Classical spins with Dzyaloshinskii–Moriya terms on the Lieb lattice, with J₁, D₁ and J₂

The infinite Lieb lattice consists of the integer points (x, y) with no odd coordinate (type A) or one (type B), with metric R² = x² + y². Each site has a classical unit vector S in three dimensions, and each pair of class 1 has the energy J₁ S·S′ + D₁ n·(S×S′) and each pair of class 2 has the energy J₂ S·S′. For the separation (x, y) from S to S′, n is the shortest integer vector along (x, y, 0).

class | R² | example | pairs per site
1 | 1 | (0,0) to (1,0), A–B | 4/3
2 | 2 | (1,0) to (0,1), B–B | 4/3

Bound the ground-state energy per site, E₀, for (J₁, D₁, J₂) = (−5, −2, −2), (2, −1, 2), (1, −2, −3) and (2, 5, −1).

Decimal bounds are rounded outwards (lower ones down, upper ones up). Gaps come from the printed bounds.

The Luttinger–Tisza method relaxes |S| = 1 on every site to ⟨|S|²⟩ = 1 on average. The energy is then a quadratic form in Fourier modes, so E₀ ≥ min λ(k), where λ is the lowest eigenvalue of Λ = ½ Σ M e^(ik·r), summed over the separations r from one sublattice to another, with M the matrix of a bond S·MS′. Here k·r = ux + vy, and the sublattices are those of (0,0), (0,1) and (1,0). The nonzero upper entries are
Λ(1x,2x) = Λ(1y,2y) = Λ(1z,2z) = J₁ cos v
Λ(1x,2z) = −D₁ i sin v
Λ(1x,3x) = Λ(1y,3y) = Λ(1z,3z) = J₁ cos u
Λ(1y,3z) = D₁ i sin u
Λ(1z,2x) = D₁ i sin v
Λ(1z,3y) = −D₁ i sin u
Λ(2x,3x) = Λ(2y,3y) = Λ(2z,3z) = 2J₂ cos u cos v

Symmetric points of the zone, with some exact eigenvalues, are:
k₁ = (0°, 0°): −2J₂ (×3), and six more
k₂ = (90°, 0°): −J₁, 0, J₁, and six more
k₃ = (90°, 90°): −D₁ (×2), 0 (×3), D₁ (×2), and two more

For (−5, −2, −2), the largest singular value of M is √29 in class 1 and 2 in class 2, so term by term E₀ ≥ −(4/3)·√29 − (4/3)·2 ≥ −9.85.
In floating point, λ = −9.3485, −5.3852, −2.8284 at the symmetric points. The least found is −9.5059, at k = (9.4°, 9.4°). A grid of N steps along each reciprocal period misses at most B(2π/N)²/8, where B sums bounds on Λ's second derivatives in those phases. With B = 11/2, the grids N = 8, 64, 8192 (refined only where needed, in interval arithmetic) have the least λ = −9.4219, −9.5052, −9.5059, and so prove E₀ ≥ −9.85, −9.5119, −9.5060, in 0.6 s. The eigenvector there would need |S|² = (1.114, 0.943, 0.943) on the sublattices.
Lyons and Kaplan fix ⟨|S|²⟩ on each type of site, so a shift of Λ’s diagonal that sums to zero costs unit spins nothing. Adding 16/19 on A and −8/19 on B lifts the least λ to −9.4822, at k = (9.1°, 9.1°). With B = 11/2, the grid N = 8192 has the least λ = −9.4822, and so proves E₀ ≥ −9.4823, in 0.6 s.
Coplanar spins at azimuth k·r + φ on the site at r (one φ for each sublattice), with k = (9°, 9°), φ = (0°, 0°, 0°), all at polar angle 90° (as whenever none is given), turning right-handedly about (1,1,0) and averaged over a common phase, have energies per site, coupling by coupling, of (−6.58459, −0.29498, −2.60141) and E ≤ −9.4809. So −9.4823 ≤ E₀ ≤ −9.4809. Relative to the size of the upper bound, the gaps were 3.9% (terms), 0.26% (Luttinger–Tisza) and 0.015% (Lyons–Kaplan).

For (2, −1, 2), the largest singular value of M is √5 in class 1 and 2 in class 2, so term by term E₀ ≥ −(4/3)·√5 − (4/3)·2 ≥ −5.65.
Here λ = −4, −2.2361, −1.4142 at the symmetric points. The least found is −4, at k₁. With B = 7/2, the grids N = 8, 64, 8192 each have the least λ = −4, and so prove E₀ ≥ −4.27, −4.0043, −4.0001.
Adding −40/23 on A and 20/23 on B lifts the least λ to −3.1327, at k = (34.5°, 34.5°). With B = 7/2, the grid N = 8192 has the least λ = −3.13267, and so proves E₀ ≥ −3.1327, in 6 s. The eigenvector there would need |S|² in about the ratio 1 : 0.15 : 0.15 on the sublattices.
Noncoplanar spins, optimized in the 36-site cell with periods (2,2), (12,−12) (directions not listed), have energies (−0.6736, −0.1677, −2.2439) and E ≤ −3.0852. So −3.1327 ≤ E₀ ≤ −3.0852. The gaps were 83% (terms), 30% (Luttinger–Tisza) and 1.5% (Lyons–Kaplan).

For (1, −2, −3), the largest singular value of M is √5 in class 1 and 3 in class 2, so term by term E₀ ≥ −(4/3)·√5 − (4/3)·3 ≥ −6.99.
Here λ = −6.3166, −2.2361, −2.8284 at the symmetric points. The least found is −6.3497, at k = (4.5°, 4.5°). With B = 9/2, the grids N = 8, 64, 8192 have the least λ = −6.3166, −6.3497, −6.3497, and so prove E₀ ≥ −6.67, −6.3552, −6.3498, in 0.6 s. The eigenvector there would need |S|² = (0.172, 1.414, 1.414) on the sublattices.
Adding −149/50 on A and 149/100 on B lifts the least λ to −5.5257, at k = (11.7°, 11.7°). With B = 9/2, the grid N = 8192 has the least λ = −5.52568, and so proves E₀ ≥ −5.5257, in 0.4 s.
Coplanar spins with k = (−11.6°, 11.6°), φ = (0°, 180°, 180°), turning right-handedly about (1,−1,0) and averaged over a common phase, have energies (−1.30610, −0.37916, −3.83827) and E ≤ −5.5235. So −5.5257 ≤ E₀ ≤ −5.5235. The gaps were 27% (terms), 15% (Luttinger–Tisza) and 0.040% (Lyons–Kaplan).

For (2, 5, −1), the largest singular value of M is √29 in class 1 and 1 in class 2, so term by term E₀ ≥ −(4/3)·√29 − (4/3)·1 ≥ −8.52.
Here λ = −4, −5.3852, −7.0711 at the symmetric points. The least found is −7.0711, at k₃. With B = 9/2, the grids N = 8, 64, 8192 each have the least λ = −7.07107, and so prove E₀ ≥ −7.42, −7.0765, −7.0711, in 0.1 s. The eigenvector at (90°, 90°) would need |S|² = (3/2, 3/4, 3/4) on the sublattices.
Adding 10/3 on A and −5/3 on B lifts the least λ to −20/3, at k₃. With B = 9/2, the grid N = 8192 has the least λ = −20/3, and so proves E₀ ≥ −6.6667, in 0.2 s.
Noncoplanar spins with periods (2,2), (2,−2), pointing along [0,0,−1] at (0,0); [0,−1,0] at (1,0); [1,0,0] at (0,1); [0,0,1] at (2,0); [0,1,0] at (3,0); [−1,0,0] at (2,1), have energies (0, −20/3, 0) and E = −20/3. So −6.6667 ≤ E₀ ≤ −20/3. The gaps were 28% (terms), 6.1% (Luttinger–Tisza) and 0.00050% (Lyons–Kaplan, all from the grid and rounding).